Moment bounds for two spin-3/2 ions bridged by a radical ligand

The cluster has seven orbitals and seven electrons, with model parameters in eV:
- ions A and B: orbitals d₁, d₂ and d₃ at ε = −18.5; U = 8, J = 1
- ligand L: orbital π at ε = −0.5; U = 3
Each atom has Σ εᵢnᵢ + U Σ nᵢ↑nᵢ↓, plus Kanamori's (U − 5J/2)nᵢnⱼ − 2J Sᵢ·Sⱼ + J(c†ᵢ↑c†ᵢ↓cⱼ↓cⱼ↑ + h.c.) for each pair of its orbitals. The hopping −t Σσ (c†ᵢσ cⱼσ + h.c.) has t = 0.2 for A(d₁)–L(π) and B(d₁)–L(π).

E(S) is this finite model's lowest energy with total spin S, measured from −81.5 eV, the rounded minimum without hopping. Do high-degree operators on single atoms or bilinears between atoms give the better lower bound?

Bounds are rounded outwards (lower ones down, upper ones up, after a tiny safety margin that can shift even round values). Gaps and percentages come from the printed numbers, and those marked ≤ are rounded up.

Writing n(s) for n electrons with spin s, the interacting atoms have these lowest energies at and near their fillings:
- A and B: 2(0) at −30; 2(1) at −32; 3(1/2) at −37.5; 3(3/2) at −40.5; 4(0) at −37; 4(1) at −39
- L: 0(0) at 0; 1(1/2) at −0.5; 2(0) at 2

Without hopping, a lowest state has 3(3/2) on A, 1(1/2) on L and 3(3/2) on B, at −40.5 − 0.5 − 40.5. With it, numerical eigenvectors give E(1/2) ≤ −0.0390, E(3/2) ≤ −0.0466, E(5/2) ≤ −0.0542 and E(7/2) ≤ 0.0001. For certified lower bounds we minimize ⟨H⟩ over symmetric moments that make ⟨X†Y⟩ positive semidefinite for X and Y in one list for the whole cluster, in a state annihilated by Σnᵢ − 7, by the total Sᶻ − S and S⁺, and by operators that lead to an impossible sector. The list always has 1, c, c† and the bilinears within each atom.

One route adds the bilinears between atoms, which gives the D, Q and G conditions. The other makes each interacting atom's density matrix positive, and adds the spin-½ parts of its cubic operators c†cc and quintic ones c†c†ccc, with adjoints, in which just one orbital, a hopping one, appears an odd number of times. For example, with A's orbitals numbered in order, the commutator of c₁↑ with that atom's energy is −18.5c₁↑ + 8n₁↓c₁↑ + 5n₂↑c₁↑ + 6n₂↓c₁↑ − S⁻₂c₁↓ + c†₁↓c₂↓c₂↑ + 5n₃↑c₁↑ + 6n₃↓c₁↑ − S⁻₃c₁↓ + c†₁↓c₃↓c₃↑. Spin dressing adds Sᶻc↑ + S⁻c↓, with an ion's spin and another atom's hopping electron.

constraints | moments for each S | seconds | E(1/2) ≥ | E(3/2) ≥ | E(5/2) ≥ | gap/|E(3/2)|
atomic density matrices | 90, 90, 90 | 0.6 | −0.566 | −0.566 | −0.360 | 1115%
those + cubic | 136, 136, 136 | 0.8 | −0.0647 | −0.0641 | −0.0550 | 38%
those + cubic + quintic | 386, 386, 386 | 3.2 | −0.0634 | −0.0631 | −0.0549 | 35%
DQG | 96, 96, 96 | 0.7 | −0.0570 | −0.0609 | −0.0543 | 31%
DQG + atomic density matrices | 134, 134, 134 | 1.1 | −0.0508 | −0.0576 | −0.0543 | 24%
both routes | 412, 412, 412 | 4.4 | −0.0445 | −0.0508 | −0.0543 | 9.0%
both + spin dressing | 529, 529, 529 | 6.6 | −0.0403 | −0.0478 | −0.0543 | 2.6%

For the quartet, which hopping takes down to −0.0466 eV, the two routes do about equally well. The trial states put the quartet 7.6 meV above the sextet, and the table proves at least 6.4 meV. These are some uncertified optimal moments for S = 3/2, each rounded on its own, where a hop is Σσ (c†c + h.c.).

mean of | first row | with cubic | DQG | last row | trial state, symmetrized
electrons in A(d₁) | 1.000 | 1.012 | 1.014 | 1.010 | 1.009
electrons in A(d₂) | 1.000 | 1.000 | 1.000 | 1.000 | 1.000
electrons in L(π) | 1.000 | 0.976 | 0.972 | 0.981 | 0.982
spin squared on A | 3.750 | 3.726 | 3.720 | 3.732 | 3.733
hop A(d₁)–L(π) | 1.414 | 0.316 | 0.296 | 0.239 | 0.230
spin product of A and B | −1.500 | −1.078 | −0.750 | −0.758 | −0.755

Scaling every hopping changes the comparison as follows, leaving out rows with a trial energy above −0.005 eV.

S | factor | E(S) ≤ | with cubic | gap | DQG | gap
1/2 | 0.5 | −0.0098 | −0.0163 | 66% | −0.0145 | 48%
1/2 | 2 | −0.1518 | −0.2484 | 64% | −0.2126 | 40%
1/2 | 4 | −0.5569 | −0.859 | 54% | −0.704 | 26%
3/2 | 0.5 | −0.0117 | −0.0162 | 38% | −0.0156 | 33%
3/2 | 2 | −0.1801 | −0.2454 | 36% | −0.2265 | 26%
3/2 | 4 | −0.6465 | −0.849 | 31% | −0.750 | 16%
5/2 | 0.5 | −0.013731 | −0.013818 | 0.63% | −0.013732 | ≤0.01%
5/2 | 2 | −0.20791 | −0.2122 | 2.1% | −0.20792 | ≤0.01%
5/2 | 4 | −0.73144 | −0.7478 | 2.2% | −0.73145 | ≤0.01%